Handy–Bessis bounds for a superconducting island with Josephson energy −30 cos φ − 5 cos 3φ − 5 cos 4φ

A superconducting island has H = 4n² + V in units of its charging energy e²/2C, with V = −30 cos φ − 5 cos 3φ − 5 cos 4φ. The phase φ has period 2π, and n = −i d/dφ counts Cooper pairs, with no cut-off. V has a local minimum of −40.0 at φ = 0; a local minimum of 30.0 at φ = π; local maxima of 30.0 at φ ≈ ±2.95. Bound the lowest level, E₀.

Bounds, including derived ones, are rounded outwards (lower ones down, upper ones up). Widths come from the printed numbers.

The lowest state has no node, so cₜ = ∫ψ cos tφ dφ are the moments of a positive measure. For a test function h, (H − E)h = R with
  R = −4h″ + (−30 cos φ − 5 cos 3φ − 5 cos 4φ − E)h.
At E = E₀, ∫Rψ dφ = 0. Taking h = cos tφ gives
  −2.5cₜ₊₄ − 2.5cₜ₊₃ − 15cₜ₊₁ + [4t² − E]cₜ − 15cₜ₋₁ − 2.5cₜ₋₃ − 2.5cₜ₋₄ = 0
With c₀ = 1, in terms of E, c₁, c₂ and c₃,
  c₄ = −0.2E − 6c₁ − c₃
  c₅ = −6 + 0.2E + 7.6c₁ − 0.4Ec₁ − 7c₂
  c₆ = 6 − 0.2E − 14.6c₁ + 0.4Ec₁ + 12.4c₂ − 0.4Ec₂ − 6c₃
  c₇ = −7 + 1.4E + 49.6c₁ − 0.4Ec₁ − 18.4c₂ + 0.4Ec₂ + 26.4c₃ − 0.4Ec₃
  c₈ = 42 − 7.72E + 0.08E² − 249.8c₁ + 5.2Ec₁ + 60.4c₂ − 0.4Ec₂ − 58c₃ + 0.8Ec₃

Their Toeplitz matrix must be positive. Where that fails, some h has R > 0, which the integral above forbids at E₀. At E = −28,
  h = 4.6 + cos φ + 3 cos 2φ + cos 4φ
  h″ = −cos φ − 12 cos 2φ − 16 cos 4φ
  R = 111.3 − 161 cos φ + 107 cos 2φ − 85.5 cos 3φ + 66.5 cos 4φ − 25 cos 5φ − 7.5 cos 6φ − 2.5 cos 7φ − 2.5 cos 8φ
R is positive, with minimum 0.80 at φ = 0. As h > 0 too, the local energy E + R/h exceeds E, and E₀ > −28 (Barta).
At E = −25.53,
  h = 157.4 + 220 cos φ + 137 cos 2φ + 55 cos 3φ + 30 cos 4φ + 8 cos 5φ + 6 cos 6φ + cos 8φ
  h″ = −220 cos φ − 548 cos 2φ − 495 cos 3φ − 480 cos 4φ − 200 cos 5φ − 216 cos 6φ − 64 cos 8φ
  R = 505.922 − 855.4 cos φ + 637.11 cos 2φ − 472.85 cos 3φ + 401.4 cos 4φ − 430.76 cos 5φ + 417.18 cos 6φ − 317.5 cos 7φ + 186.53 cos 8φ − 50 cos 9φ − 15 cos 10φ − 2.5 cos 11φ − 2.5 cos 12φ
R is positive, with minimum 1.6 at φ = 0. Also h > 0, so E₀ > −25.53.
At E = −20,
  h = 3 − 8 cos φ − 2 cos 2φ − cos 4φ
  h″ = 8 cos φ + 8 cos 2φ + 16 cos 4φ
  R = 182.5 − 244.5 cos φ + 73 cos 2φ + 50 cos 3φ − 79 cos 4φ + 40 cos 5φ + 5 cos 6φ + 2.5 cos 7φ + 2.5 cos 8φ
R is positive, with minimum 2.2 at φ ≈ ±0.459. Here h changes sign at φ ≈ ±0.978. Kept only where h < 0, so that hR < 0, the test function is a trial state of energy below E, so E₀ < −20.
At E = −25.37,
  h = −130.6 − 265 cos φ − 120 cos 2φ − 64 cos 3φ − 28 cos 4φ − 9 cos 5φ − 6 cos 6φ − cos 8φ
  h″ = 265 cos φ + 480 cos 2φ + 576 cos 3φ + 448 cos 4φ + 225 cos 5φ + 216 cos 6φ + 64 cos 8φ
  R = 891.678 − 1512.55 cos φ + 970.6 cos 2φ − 377.18 cos 3φ − 89.36 cos 4φ + 346.67 cos 5φ − 421.22 cos 6φ + 335 cos 7φ − 188.87 cos 8φ + 52.5 cos 9φ + 15 cos 10φ + 2.5 cos 11φ + 2.5 cos 12φ
R is positive, with minimum 2.2 at φ ≈ ±0.884. Here h changes sign at φ ≈ ±1.94, so E₀ < −25.37.
The table has the best bounds found as more moments are used, each with an exactly checked h. Diagonalization guides the search for E. The interval's width is relative to the first excitation energy, E₁ − E₀ ≈ 20.8.

moments up to | largest parity block | E₀ | width | seconds
harmonic 4 | 3 | [−41, 31] | 3.5 | 0.03
harmonic 6 | 4 | [−33, −9] | 1.2 | 0.03
harmonic 8 | 5 | [−27.6, −21.8] | 0.28 | 0.04
harmonic 10 | 6 | [−25.87, −24.97] | 0.043 | 0.05
harmonic 12 | 7 | [−25.51, −25.39] | 0.0058 | 0.06
harmonic 14 | 8 | [−25.459, −25.446] | 6.3×10⁻⁴ | 0.07
harmonic 16 | 9 | [−25.45328, −25.45231] | 4.7×10⁻⁵ | 0.08
harmonic 20 | 11 | [−25.4528018, −25.4527977] | 2.0×10⁻⁷ | 0.1

Let E* be the lowest level for V = −15 cos φ − 5 cos 3φ − 5 cos 4φ. With test functions h,
  R = −4h″ + (−15 cos φ − 5 cos 3φ − 5 cos 4φ − E)h
  −2.5cₜ₊₄ − 2.5cₜ₊₃ − 7.5cₜ₊₁ + [4t² − E]cₜ − 7.5cₜ₋₁ − 2.5cₜ₋₃ − 2.5cₜ₋₄ = 0
  c₄ = −0.2E − 3c₁ − c₃
  c₅ = −3 + 0.2E + 4.6c₁ − 0.4Ec₁ − 4c₂
  c₆ = 3 − 0.2E − 8.6c₁ + 0.4Ec₁ + 9.4c₂ − 0.4Ec₂ − 3c₃
At E = −12.7,
  h = 34 + 20 cos φ + 20 cos 2φ + 3 cos 3φ + 6 cos 4φ + cos 6φ
  h″ = −20 cos φ − 80 cos 2φ − 27 cos 3φ − 96 cos 4φ − 36 cos 6φ
  R = 259.3 − 398.5 cos φ + 299 cos 2φ − 271.4 cos 3φ + 217.7 cos 4φ − 152.5 cos 5φ + 99.2 cos 6φ − 30 cos 7φ − 15 cos 8φ − 2.5 cos 9φ − 2.5 cos 10φ
R is positive, with minimum 2.8 at φ = 0. Also h > 0, so E* > −12.7.
At E = −11.2,
  h = −27.4 − 54 cos φ − 25 cos 2φ − 10 cos 3φ − 5 cos 4φ − 2 cos 5φ − cos 6φ
  h″ = 54 cos φ + 100 cos 2φ + 90 cos 3φ + 80 cos 4φ + 50 cos 5φ + 36 cos 6φ
  R = 135.62 − 117.3 cos φ + 5 cos 2φ + 27.5 cos 3φ − 14 cos 4φ + 20.1 cos 5φ − 52.7 cos 6φ + 45 cos 7φ + 17.5 cos 8φ + 7.5 cos 9φ + 2.5 cos 10φ
R is positive, with minimum 2.2 at φ ≈ ±0.367. Here h changes sign at φ ≈ ±1.80, so E* < −11.2.
Moments up to harmonic 20 put E* in [−11.9360138, −11.9360085], and E* − E₀ in [13.5167839, 13.5167933].